Anharmonic zero-point energy of singlet GeBr₂

In dimensionless normal coordinates q ∈ ℝ³, without rotational and Coriolis terms, model singlet GeBr₂ by H = Σωᵢ(pᵢ² + qᵢ²)/2 + V₃ + V₄ + 0.003Σqᵢ⁶, with pᵢ = −i∂ᵢ. In cm⁻¹, ω₁ = 278 (Ge–Br stretch), ω₂ = 269 (Ge–Br stretch) and ω₃ = 97 (bend), and

V₃ = −5.9q₁³ − 4.6q₁²q₃ − 24q₁q₂² + 1.7q₁q₃² − 1.9q₃³,
V₄ = 0.15q₁⁴ + 1.7q₁²q₂² − 0.24q₁²q₃² + 0.31q₂⁴ − 0.58q₂²q₃² + 0.045q₃⁴.

These are the leading terms, rounded, of a fit to B3LYP/def2-TZVPP gradients, and the sextic wall is added by hand. Bound the lowest eigenvalue E. All claims are about this model, not about experiment.

Bounds, including any figure marked "at least", are rounded outwards (lower ones down, upper ones up), and the threshold for t is rounded up. Widths and percentages come from the printed numbers.

The wall is needed. Without it, the potential along q = t(1, 0, 1) is 187.5t² − 10.7t³ − 0.045t⁴, negative beyond t = 16.4, so a wave packet moved out there has arbitrarily low energy.

The harmonic ground state has energy 322, plus ¾(0.15 + 0.31 + 0.045) + ¼(1.7 − 0.24 − 0.58) = 0.59875 from V₄ and 0.016875 from the wall. So E ≤ 322.615625. At second order, V₃'s mean slopes lower this by 20²/556 + 5.15²/194 = 0.856, and its three-quantum states by 0.227 (0.176 from q₁q₂²). The result, 321.533, is no bound.

For polynomials Wᵢ(q), ‖(∂ᵢ + Wᵢ)ψ‖² ≥ 0 says that pᵢ² ≥ ∂ᵢWᵢ − Wᵢ². So E ≥ L if the potential plus Σωᵢ(∂ᵢWᵢ − Wᵢ²)/2 − L is a sum of squares. A semidefinite program finds W and Gram matrices of sizes 13 and 7, which are then made exact and checked. The slack is the distance from L to the best upper bound, 321.5376, relative to the 1.08 by which the harmonic state lies above that.

terms in Wᵢ | coefficients | L | slack | time
linear | 7 | 254.1 | 6240% | 90 ms
linear, and qᵢ², qᵢ³ | 12 | 301.5 | 1860% | 80 ms
any quadratic (without qᵢ³) | 17 | 319.6 | 179% | 90 ms
cubic in qᵢ and one other mode | 30 | 321.473 | 6.0% | 90 ms
any cubic | 33 | 321.475 | 5.8% | 100 ms

Ritz's method gives E ≤ 321.762 with up to 2 quanta (10 states), 321.5379 with up to 4 quanta (35 states) and 321.5376 with up to 6 quanta (84 states). Up to 14 quanta change none of these digits.

The last certificate's largest terms are

W₁ ≈ 0.9993q₁ − 0.0491 − 0.0276q₂² − 0.0212q₁² − 0.0123q₁q₃
W₂ ≈ 1.0001q₂ − 0.0603q₁q₂ + 0.0024q₂q₃ + 0.0011q₁²q₂ − 0.0008q₂q₃²
W₃ ≈ 0.9991q₃ − 0.034 − 0.0196q₃² − 0.0124q₁² + 0.0072q₁q₃

To first order, −24q₁q₂² calls for 2·(−24)/816 = −0.059 as the coefficient of q₁q₂ in W₂; the optimum has −0.060. The dual program is a relaxation: it minimizes the energy over moments of q that obey just these inequalities. The next table gives the fall in L when one Wᵢ alone is kept linear, and uncertified moments for linear W / cubic W / the best Ritz state.

mode | loss | ⟨q⟩ | ⟨q²⟩ | ⟨q⁴⟩
1 (278) | 14 | 0.030 / 0.072 / 0.072 | 0.631 / 0.507 / 0.507 | 24.40 / 0.71 / 0.77
2 (269) | 6.5 | 0 | 0.631 / 0.502 / 0.502 | 31.57 / 0.66 / 0.76
3 (97) | 3.3 | 0.058 / 0.054 / 0.054 | 0.722 / 0.506 / 0.506 | 33.51 / 0.77 / 0.77

Of the first row's slack, the second row (one-mode terms) removes 70%, and the fourth (those and pairs of modes) 99.904%. For this model of singlet GeBr₂, 321.475 ≤ E ≤ 321.5376, a width of 0.019% of E. The harmonic value 322 is too high by at least 0.46, and the second-order one is not excluded. With the wall raised from 0.003, the same methods give [321.527, 321.573] (width 0.046) at 0.009 and [321.614, 321.695] (width 0.081) at 0.03.

Gaps and ratios use the printed bounds unless stated. Intermediate decimals and uncertified values are each rounded from full precision. The final lower bound is the row 'any cubic', and needs its whole certificate, not just the terms printed.